Order of two Bloch levels at k = (1/2, 1/2, 0) in a rhombohedral lattice with space group R3̄m

A particle in the infinite continuum has H = −∇² + V, with

V = −0.4 C₁ − 0.6 C₂ + 0.3 C₃
C₁ = cos(x + z) + cos(y − z) + cos(x − y − z)
C₂ = cos(2x − y) + cos(x − 2y) + cos(x + y)
C₃ = cos(x − 2z) + cos(y + 2z) + cos(x − y + 2z)

The coordinates are the phases bᵢ·r of the conventional cell's reciprocal basis, so ∇² = ∂x² + ∂x∂y + ∂y² + 0.75∂z², with energies in units of ħ²b₁²/2m. Reciprocal vectors G = (h, j, l) have integer entries with j + l − h divisible by 3, and |G|² = h² + hj + j² + 0.75l².

At Bloch vector k = (1/2, 1/2, 0), sector A is even under (x, y, z) → (−y, −x, z) and (−x, −y, −z). Sector B is even under (y, x, −z), and odd under (−x, −y, −z). Bound their lowest levels, E_A and E_B, and Δ = E_B − E_A.

Bounds are rounded outwards (lower ones down, upper ones up). Percentages, and bounds on Δ for this V, come from the printed numbers.

Term by term V ≥ −(0.4×3 + 0.6×3 + 0.3×3) = −3.9, and subdividing the cell proves V ≥ v = −2.91.

Sector A has symmetrized waves of kinetic energy 0.75, 1, 2.25, …, of which 13 are needed.

function | kinetic energy t | mean square
f₁ = cos(x/2 + y/2) | 0.75 | 1/2
f₂ = cos(x/2 − y/2 + z) | 1 | 1/2
f₃ = cos(3x/2 − 3y/2) | 2.25 | 1/2
f₄ = cos(3x/2 − y/2 − z) + cos(x/2 − 3y/2 − z) | 2.5 | 1
f₅ = cos(x/2 − y/2 − 2z) | 3.25 | 1/2
f₆ = cos(3x/2 + y/2 + z) + cos(x/2 + 3y/2 − z) | 4 | 1
f₇ = cos(3x/2 − y/2 + 2z) + cos(x/2 − 3y/2 + 2z) | 4.75 | 1
f₈ = cos(5x/2 − y/2) + cos(x/2 − 5y/2) | 5.25 | 1
f₉ = cos(5x/2 − 3y/2 + z) + cos(3x/2 − 5y/2 + z) | 5.5 | 1
f₁₀ = cos(3x/2 + y/2 − 2z) + cos(x/2 + 3y/2 + 2z) | 6.25 | 1
f₁₁ = cos(3x/2 + 3y/2) | 6.75 | 1/2
f₁₂ = cos(x/2 + y/2) cos 3z | 7.5 | 1/4
f₁₃ = cos(3x/2 − 3y/2 + 3z) | 9 | 1/2

C₁f₁ = f₂ + (1/2) f₄ + (1/2) f₆
C₂f₁ = (1/2) f₁ + f₃ + (1/2) f₈ + (1/2) f₁₁
C₃f₁ = f₅ + (1/2) f₇ + (1/2) f₁₀
Vf₁ = −0.3 f₁ − 0.4 f₂ − 0.6 f₃ − 0.2 f₄ + 0.3 f₅ − 0.2 f₆ + 0.15 f₇ − 0.3 f₈ + 0.15 f₁₀ − 0.3 f₁₁
C₁f₂ = f₁ + (1/2) f₃ + (1/2) f₅ + (1/2) f₇
C₂f₂ = (1/2) f₄ + (1/2) f₆ + (1/2) f₉
C₃f₂ = (1/2) f₂ + (1/2) f₄ + f₁₂ + (1/2) f₁₃
Vf₂ = −0.4 f₁ + 0.15 f₂ − 0.2 f₃ − 0.15 f₄ − 0.2 f₅ − 0.3 f₆ − 0.2 f₇ − 0.3 f₉ + 0.3 f₁₂ + 0.15 f₁₃

So f₁ has energy θ = 0.75 − 0.3 = 0.45, and squared couplings (after normalization) w₂ = 0.4² = 0.16, w₃ = 0.6² = 0.36, w₄ = 0.2²×2 = 0.08, w₅ = 0.3² = 0.09, w₆ = 0.2²×2 = 0.08, w₇ = 0.15²×2 = 0.045, w₈ = 0.3²×2 = 0.18, w₁₀ = 0.15²×2 = 0.045 and w₁₁ = 0.3² = 0.09. Orthogonal to f₁ and f₂, H ≥ t + v ≥ 2.25 − 2.91 = −0.66. So E = −1.08 is a lower bound if the Schur complement of H − E on f₁ and f₂ is nonnegative. Each other function lowers that by at most the product of its couplings over t + v − E, which leaves 1/2 × [[a, b], [b, c]], with
a = 1.53 − 0.36/0.42 − 0.08/0.67 − 0.09/1.42 − 0.08/2.17 − 0.045/2.92 − 0.18/3.42 − 0.045/4.42 − 0.09/4.92 ≥ 0.356
c = 2.23 − 0.04/0.42 − 0.045/0.67 − 0.04/1.42 − 0.18/2.17 − 0.08/2.92 − 0.18/3.67 − 0.045/5.67 − 0.0225/7.17 ≥ 1.868
|b| = |−0.4 − 0.12/0.42 − 0.06/0.67 + 0.06/1.42 − 0.12/2.17 + 0.06/2.92| ≤ 0.768
As a > 0 and ac ≥ b², E_A ≥ −1.08. From above, f₁ + u f₂ has energy (0.45 − 0.8 u + 1.15 u²)/(1 + u²), and u = 0.45 gives E_A ≤ 0.27.

Sector B starts at t = 0.75, 2.5, 4, …, of which 13 are needed.

function | t | mean square
g₁ = sin(x/2 + y/2) | 0.75 | 1/2
g₂ = sin(3x/2 − y/2 − z) − sin(x/2 − 3y/2 − z) | 2.5 | 1
g₃ = sin(3x/2 + y/2 + z) + sin(x/2 + 3y/2 − z) | 4 | 1
g₄ = sin(3x/2 − y/2 + 2z) − sin(x/2 − 3y/2 + 2z) | 4.75 | 1
g₅ = sin(5x/2 − y/2) − sin(x/2 − 5y/2) | 5.25 | 1
g₆ = sin(5x/2 − 3y/2 + z) − sin(3x/2 − 5y/2 + z) | 5.5 | 1
g₇ = sin(3x/2 + y/2 − 2z) + sin(x/2 + 3y/2 + 2z) | 6.25 | 1
g₈ = sin(3x/2 + 3y/2) | 6.75 | 1/2
g₉ = sin(x/2 + y/2) cos 3z | 7.5 | 1/4
g₁₀ = sin(5x/2 − 3y/2 − 2z) − sin(3x/2 − 5y/2 − 2z) | 7.75 | 1
g₁₁ = sin(5x/2 + y/2 − z) + sin(x/2 + 5y/2 + z) | 8.5 | 1
g₁₂ = sin(7x/2 − 3y/2 − z) − sin(3x/2 − 7y/2 − z) | 10 | 1
g₁₃ = sin(5x/2 − y/2 − 3z) − sin(x/2 − 5y/2 − 3z) | 12 | 1

C₁g₁ = (1/2) g₂ + (1/2) g₃
C₂g₁ = −(1/2) g₁ + (1/2) g₅ + (1/2) g₈
C₃g₁ = (1/2) g₄ + (1/2) g₇
Vg₁ = 0.3 g₁ − 0.2 g₂ − 0.2 g₃ + 0.15 g₄ − 0.3 g₅ + 0.15 g₇ − 0.3 g₈
C₁g₂ = g₁ + (1/2) g₅ + (1/2) g₇ + (1/2) g₁₀
C₂g₂ = −(1/2) g₂ + (1/2) g₃ + (1/2) g₁₁ + (1/2) g₁₂
C₃g₂ = (1/2) g₃ + (1/2) g₆ + g₉ + (1/2) g₁₃
Vg₂ = −0.4 g₁ + 0.3 g₂ − 0.15 g₃ − 0.2 g₅ + 0.15 g₆ − 0.2 g₇ + 0.3 g₉ − 0.2 g₁₀ − 0.3 g₁₁ − 0.3 g₁₂ + 0.15 g₁₃

Here θ = 0.75 + 0.3 = 1.05, and w₂ = 0.2²×2 = 0.08, w₃ = 0.2²×2 = 0.08, w₄ = 0.15²×2 = 0.045, w₅ = 0.3²×2 = 0.18, w₇ = 0.15²×2 = 0.045 and w₈ = 0.3² = 0.09. Keeping g₁ and g₂, with E = 0.61 below 4 − 2.91:
a = 0.44 − 0.08/0.48 − 0.045/1.23 − 0.18/1.73 − 0.045/2.73 − 0.09/3.23 ≥ 0.088
c = 4.38 − 0.045/0.48 − 0.08/1.73 − 0.045/1.98 − 0.08/2.73 − 0.045/3.98 − 0.08/4.23 − 0.18/4.98 − 0.18/6.48 − 0.045/8.48 ≥ 4.088
|b| = |−0.4 − 0.06/0.48 − 0.12/1.73 + 0.06/2.73| ≤ 0.573
As a > 0 and ac ≥ b², E_B ≥ 0.61. From above, g₁ + u g₂ has energy (1.05 − 0.8 u + 5.6 u²)/(1 + 2 u²), and u = 0.11 gives E_B ≤ 1.01.

So far 0.34 ≤ Δ ≤ 2.09, which already puts A lower. Now let P project on a sector's n functions of least kinetic energy, listed above or not. Ritz's upper bound ignores the rest. Schur's lower bound keeps the couplings to them, but lowers V to −2.91 among them. Aronszajn's lowers W = V + 2.91 ≥ 0 to WP(PWP)⁻¹PW, and also bounds the second level, which Temple's inequality needs.

sector | n | Ritz (upper) | Schur | Aronszajn | Temple | (upper − best lower)/splitting | time
A | 1 | 0.45 | −2.00 | −1.92 | no bound | 229% | 4 ms
A | 3 | 0.09 | −0.74 | −0.62 | no bound | 69% | 5 ms
A | 7 | −0.04 | −0.24 | −0.21 | −0.55 | 16% | 5 ms
A | 17 | −0.1470 | −0.1547 | −0.1542 | −0.1931 | 0.70% | 6 ms
A | 39 | −0.152840 | −0.152900 | −0.152899 | −0.153624 | 0.0057% | 9 ms
A | 86 | −0.15289240 | −0.15289255 | −0.15289255 | −0.15289569 | 1.5×10⁻⁵% | 19 ms
B | 1 | 1.05 | −0.47 | −0.45 | no bound | 145% | 4 ms
B | 3 | 0.98 | 0.75 | 0.77 | 0.52 | 20% | 5 ms
B | 7 | 0.910 | 0.856 | 0.860 | 0.817 | 4.8% | 4 ms
B | 17 | 0.8820 | 0.8807 | 0.8807 | 0.8752 | 0.13% | 6 ms
B | 38 | 0.8809964 | 0.8809897 | 0.8809898 | 0.8809281 | 0.00064% | 8 ms

Hence 1.03388220 ≤ Δ ≤ 1.03388895, and A is lower. Among all the levels at this k (uncertified), E_A is band 1 and E_B is band 3.

First-order perturbation theory gives Δ = 0.6. Second order gives 0.45 − 0.16/0.25 − 0.36/1.5 − 0.08/1.75 − 0.09/2.5 − 0.08/3.25 − 0.045/4 − 0.18/4.5 − 0.045/5.5 − 0.09/6 ≈ −0.611 for A, which is provably too low, by about 44% of |Δ|. For B it gives 1.05 − 0.08/1.75 − 0.08/3.25 − 0.045/4 − 0.18/4.5 − 0.045/5.5 − 0.09/6 ≈ 0.905, which is provably too high, by about 2.3% of |Δ|.

With λV in place of V, the two unrounded second-order sums predict Δ ≈ 0.6 λ + 0.916 λ².

λ | predicted | certified Δ
−1 | 0.316 | [−0.0735, −0.0734]
0.25 | 0.207 | [0.195, 0.196]
0.5 | 0.529 | [0.448, 0.449]
1 | 1.52 | [1.03, 1.04]
2 | 4.86 | [2.23, 2.24]
4 | 17.1 | [4.05, 4.06]